Building the Kantorovich potential of five electrons on 11 sites of a simple cubic lattice

A finite lattice model has five electrons, at most one per site. The sites are A (0,0,0), B (1,0,0), C (0,1,0), D (1,1,0), E (2,1,0), F (1,2,0), G (1,0,1), H (2,0,1), J (1,1,1), K (2,1,1), L (2,1,2). The Coulomb pair energy 36/r is rounded to w = 36, 25, 21, 18, 16, 15, 13, 12 at squared distances r² = 1, 2, 3, 4, 5, 6, 8, 9. The mean occupations are ρ = A 0.9, B 0.5, C 0.5, D 0.9, E 0.4, F 0.4, G 0.3, H 0.2, J 0.4, K 0.3, L 0.2. A plan is a mixture of configurations (lists of occupied sites) with these means, and V is the least mean repulsion of any plan. No quantum state with these occupations has less.

The pair energies are
   B  C  D  E  F  G  H  J  K  L
A 36 36 25 16 16 25 16 21 15 12
B    25 36 25 18 36 25 25 21 15
C       36 18 25 21 15 25 16 13
D          36 36 25 21 36 25 16
E             25 21 25 25 36 18
F                16 15 25 21 15
G                   36 36 25 21
H                      25 36 25
J                         36 25
K                            36

Given any potential u on the sites, call a configuration's repulsion minus its sum of u its net energy. If c is the lowest of the 462 net energies, averaging gives V ≥ c + Σ u_i ρ_i. Start from the Hartree potential Σ_{j≠i} w_ij ρ_j, rounded: u = A 97, B 130, C 121, D 124, E 114, F 105, G 122, H 106, J 128, K 114, L 85. The lowest is BCFGK, with c = 224 − 130 − 121 − 105 − 122 − 114 = −368, so V ≥ −368 + 572.2 = 204.2.

If every lowest configuration has at most k electrons in a set S, but ρ(S) > k, raising u on S by δ gains δ(ρ(S) − k), until a fuller configuration ties. Each step scans many sets for an S with a large gain. It lists the configurations that are lowest, then one that ties with them soonest and its present net energy. A site written twice counts double, and is raised by 2δ.
1. S = ABD has ρ = 2.3 but gets 1 from BCFGK. BCDGK has 2 there, at 266 − 130 − 121 − 124 − 122 − 114 = −345, so δ = 23. Now u = (120, 153, 121, 147, 114, 105, 122, 106, 128, 114, 85), c = −391, V ≥ 234.1.
2. S = ACDEFGHJKL has ρ = 4.5 but gets 4 from BCDGK, BCFGK. ADFGK has 5 there, at 229 − 120 − 147 − 105 − 122 − 114 = −379, so δ = 12. Now u = (132, 153, 133, 159, 126, 117, 134, 118, 140, 126, 97), c = −439, V ≥ 240.1.
3. S = ACDE has ρ = 2.7 but gets at most 2 from ADFGK, BCDGK, BCFGK. ACDGK has 3 there, at 249 − 132 − 133 − 159 − 134 − 126 = −435, so δ = 4. Now u = (136, 153, 137, 163, 130, 117, 134, 118, 140, 126, 97), c = −447, V ≥ 242.9.
4. S = ACDEFHJL has ρ = 3.9 but gets at most 3 from ACDGK, ADFGK, BCDGK. ADEGL has 4 there, at 215 − 136 − 163 − 130 − 134 − 97 = −445, so δ = 2. Now u = (138, 153, 139, 165, 132, 119, 134, 120, 142, 126, 99), c = −453, V ≥ 244.7.
5. S = ACDFJL has ρ = 3.3 but gets at most 3 from ACDGK, ADEGL, ADFGK, BCEHJ. ABDJL has 4 there, at 247 − 138 − 153 − 165 − 142 − 99 = −450, so δ = 3. Now u = (141, 153, 142, 168, 132, 122, 134, 120, 145, 126, 102), c = −462, V ≥ 245.6.
6. S = BCDEFH has ρ = 2.9 but gets 2 from ABDJL, ACDGK, ADEGL, ADFGK. ABCEJ has 3 there, at 252 − 141 − 153 − 142 − 132 − 145 = −461, so δ = 1. Now u = (141, 154, 143, 169, 133, 123, 134, 121, 145, 126, 102), c = −464, V ≥ 246.5.
7. S = CDEFHJKL has ρ = 3.3 but gets 3 from ABCEJ, ABDEL, ABDFH, ABDFK, ABDFL, ABDHJ, ABDJL, ABEFJ, ACDGK, ADEGL, ADFGK. ACDEH has 4 there, at 244 − 141 − 143 − 169 − 133 − 121 = −463, so δ = 1. Now u = (141, 154, 144, 170, 134, 124, 134, 122, 146, 127, 103), c = −467, V ≥ 246.8.
8. S = ABCDDEFGJ has ρ = 5.2 but gets at most 5 from 20 configurations. ABDEJ has 6 there, at 281 − 141 − 154 − 170 − 134 − 146 = −464, so δ = 3. Now u = (144, 157, 147, 176, 137, 127, 137, 122, 149, 127, 103), c = −482, V ≥ 247.4.

The lowest configurations can now be mixed into ρ, and such a plan attains the bound:
probability | configuration | repulsion | sum of u
0.2 | ACDGK | 36 + 25 + 25 + 15 + 36 + 21 + 16 + 25 + 25 + 25 = 249 | 731
0.2 | ADFHJ | 25 + 16 + 16 + 21 + 36 + 21 + 36 + 15 + 25 + 25 = 236 | 718
0.1 | ABCEJ | 36 + 36 + 16 + 21 + 25 + 25 + 25 + 18 + 25 + 25 = 252 | 734
0.1 | ABDEJ | 36 + 25 + 16 + 21 + 36 + 25 + 25 + 36 + 36 + 25 = 281 | 763
0.1 | ABDFK | 36 + 25 + 16 + 15 + 36 + 18 + 21 + 36 + 25 + 21 = 249 | 731
0.1 | ABDFL | 36 + 25 + 16 + 12 + 36 + 18 + 15 + 36 + 16 + 15 = 225 | 707
0.1 | ACDEG | 36 + 25 + 16 + 25 + 36 + 18 + 21 + 36 + 25 + 21 = 259 | 741
0.1 | BCDEL | 25 + 36 + 25 + 15 + 36 + 18 + 13 + 36 + 16 + 18 = 238 | 720
Hence V = 0.2·249 + 0.2·236 + 0.1·252 + 0.1·281 + 0.1·249 + 0.1·225 + 0.1·259 + 0.1·238 = 247.4, which is 38.71 below the mean field, Σ_{i<j} w_ij ρ_i ρ_j = 286.11. Relative to that 38.71, the gap was 112% initially, 19% after step 2, 7.0% after step 4, 2.3% after step 6 and 1.5% after step 7.

Since c doesn't depend on ρ, the same u is a tangent bound for every other density:
charge moved | tangent bound | exact | an optimal plan
0.1 from B to E | 247.4 − 0.1·20 = 245.4 | 245.5 | 0.2 ACDGK + 0.2 ADFHJ + 0.1 ABDEJ + 0.1 ABDFK + 0.1 ABEFJ + 0.1 ACDEG + 0.1 ACDEL + 0.1 BCDEL
0.1 from H to E | 247.4 + 0.1·15 = 248.9 | 249.1 | 0.2 ABDEJ + 0.2 ACDGK + 0.1 ABDFK + 0.1 ABDFL + 0.1 ACDEG + 0.1 ACDEL + 0.1 ADFHJ + 0.1 BCEFJ
0.4 from D to E | 247.4 − 0.4·39 = 231.8 | 233.5 | 0.3 ABEFJ + 0.2 ACDEH + 0.1 ABCEK + 0.1 ACDGK + 0.1 ADEGL + 0.1 ADFGK + 0.1 BCEJL
0.5 from D to B | 247.4 − 0.5·19 = 237.9 | 242.3 | 0.3 ABCEJ + 0.2 ABDGK + 0.1 ABCEL + 0.1 ABDFH + 0.1 ABDFL + 0.1 ABFHJ + 0.1 BCFGK